14 repelling beads joined by 14 springs into a ring of 7 with pendant beads

Classical beads a to n move in three dimensions. Each of the springs ab, bc, bh, cd, cn, de, dm, ef, el, fg, fk, gh, gj, hi has the energy r²/2, and each of the 91 pairs of beads adds 1/r, r being their distance. Springs can cross. Enclose the lowest energy E₀.

Bounds are rounded outwards (lower ones down, upper ones up), the best c down, and energies in other dimensions up. Gaps come from the printed bounds.

For any w > 0, 1/r ≥ m(w) − wr²/2 with m = (3/2)w^(1/3), and equality at w = 1/r³. Giving each pair a weight w leaves Σ m(w) plus a quadratic form in the positions, with the matrix Ω = L − L(w), where L is the springs' graph Laplacian and L(w) that of the weights. So Ω ⪰ 0 proves E₀ ≥ Σ m(w).

Equal weights. The degrees are 1, 3, 3, 3, 3, 3, 3, 3, 1, 1, 1, 1, 1, 1, and det(λ − L) = λ(λ − 2)(λ³ − 6λ² + 5λ − 1)²(λ³ − 7λ² + 14λ − 7)². Its lowest nonzero root, 0.30798, must cover the eigenvalue 14w of L(w), so w = 0.02199 (rounded down) and E₀ ≥ 38.24.

Paths. There are 14, 21, 28, 21, 7 pairs at graph distances D = 1, 2, 3, 4, 5. Try w = c/D³. By Cauchy–Schwarz a pair's r² is at most D times the sum of r² along a shortest path, so it loads each spring there by c/D², shared equally among such paths. The loads, divided by c, are
bc bh cd de ef fg gh: 1 + 4/4 + 8/9 + 8/16 + 3/25 = 3.5089
ab cn dm el fk gj hi: 1 + 2/4 + 4/9 + 4/16 + 2/25 = 2.2744
Loads up to 1 keep Ω ⪰ 0, so c ≈ 0.2850. The unrounded c gives m ≈ 0.9871, 0.4936, 0.3290, 0.2468, 0.1974 and E₀ ≥ 39.96. Testing Ω directly allows c = 0.3977, for 44.65.

Free weights. E is convex in the Gram matrix of the beads, so its minimum in 13 dimensions is easy to find, and its unrounded distances give the best w, here rounded down.
pairs | D | r | w | m
ab cn dm el fk gj hi | 1 | 1.279 | 0.477 | 1.17201
bc bh cd de ef fg gh | 1 | 1.662 | 0.217 | 0.90139
ac ah bi bn cm dl dn ek em fj fl gi gk hj | 2 | 2.499 | 0.064 | 0.60000
bd bg ce ch df eg fh | 2 | 2.995 | 0.0372 | 0.50073
ad ag bj bm ci cl dk ej en fi fm gl hk hn | 3 | 4.074 | 0.0147 | 0.36745
ai an ij jk kl lm mn | 3 | 2.772 | 0.0469 | 0.54094
be bf cf cg dg dh eh | 3 | 3.734 | 0.0192 | 0.40166
ae af bk bl cj ck di dj ei fn gm gn hl hm | 4 | 4.990 | 0.00805 | 0.30062
aj am ik in jl km ln | 4 | 4.995 | 0.00802 | 0.30025
ak al il im jm jn kn | 5 | 6.229 | 0.00413 | 0.24066
Ω has the diagonal 0.231, 1.803, 1.803, 1.803, 1.803, 1.803, 1.803, 1.803, 0.231, 0.231, 0.231, 0.231, 0.231, 0.231, and exact elimination finds only the positive pivots 0.231, 0.621, 1.13, 1.34, 1.39, 1.39, 1.36, 0.419, 0.02, 0.01, 0.005, 0.004, 0.003. So E₀ ≥ 46.156. Weights of 14 digits (0.02 s) give 46.186552, and with the best of 150 descents in 3D,
46.186552 ≤ E₀ ≤ 46.186553.

Relative to the upper bound, the gap is 17% with equal weights, 13% with paths, 3.3% with the best c and under 0.0001% with free weights. The relaxed optimum spans 2 dimensions (numerically), with Σx² = 48.6, 48.6 along its principal axes. In a ground state the form ½ Σ Ω_ij x_i·x_j of the 14-digit weights can't exceed their gap, 1×10⁻⁶. Past its lowest 3, the eigenvalues of that Ω exceed 0.033, so the squared distances from a plane sum to at most 7×10⁻⁵. In 1D the best found is 70.110.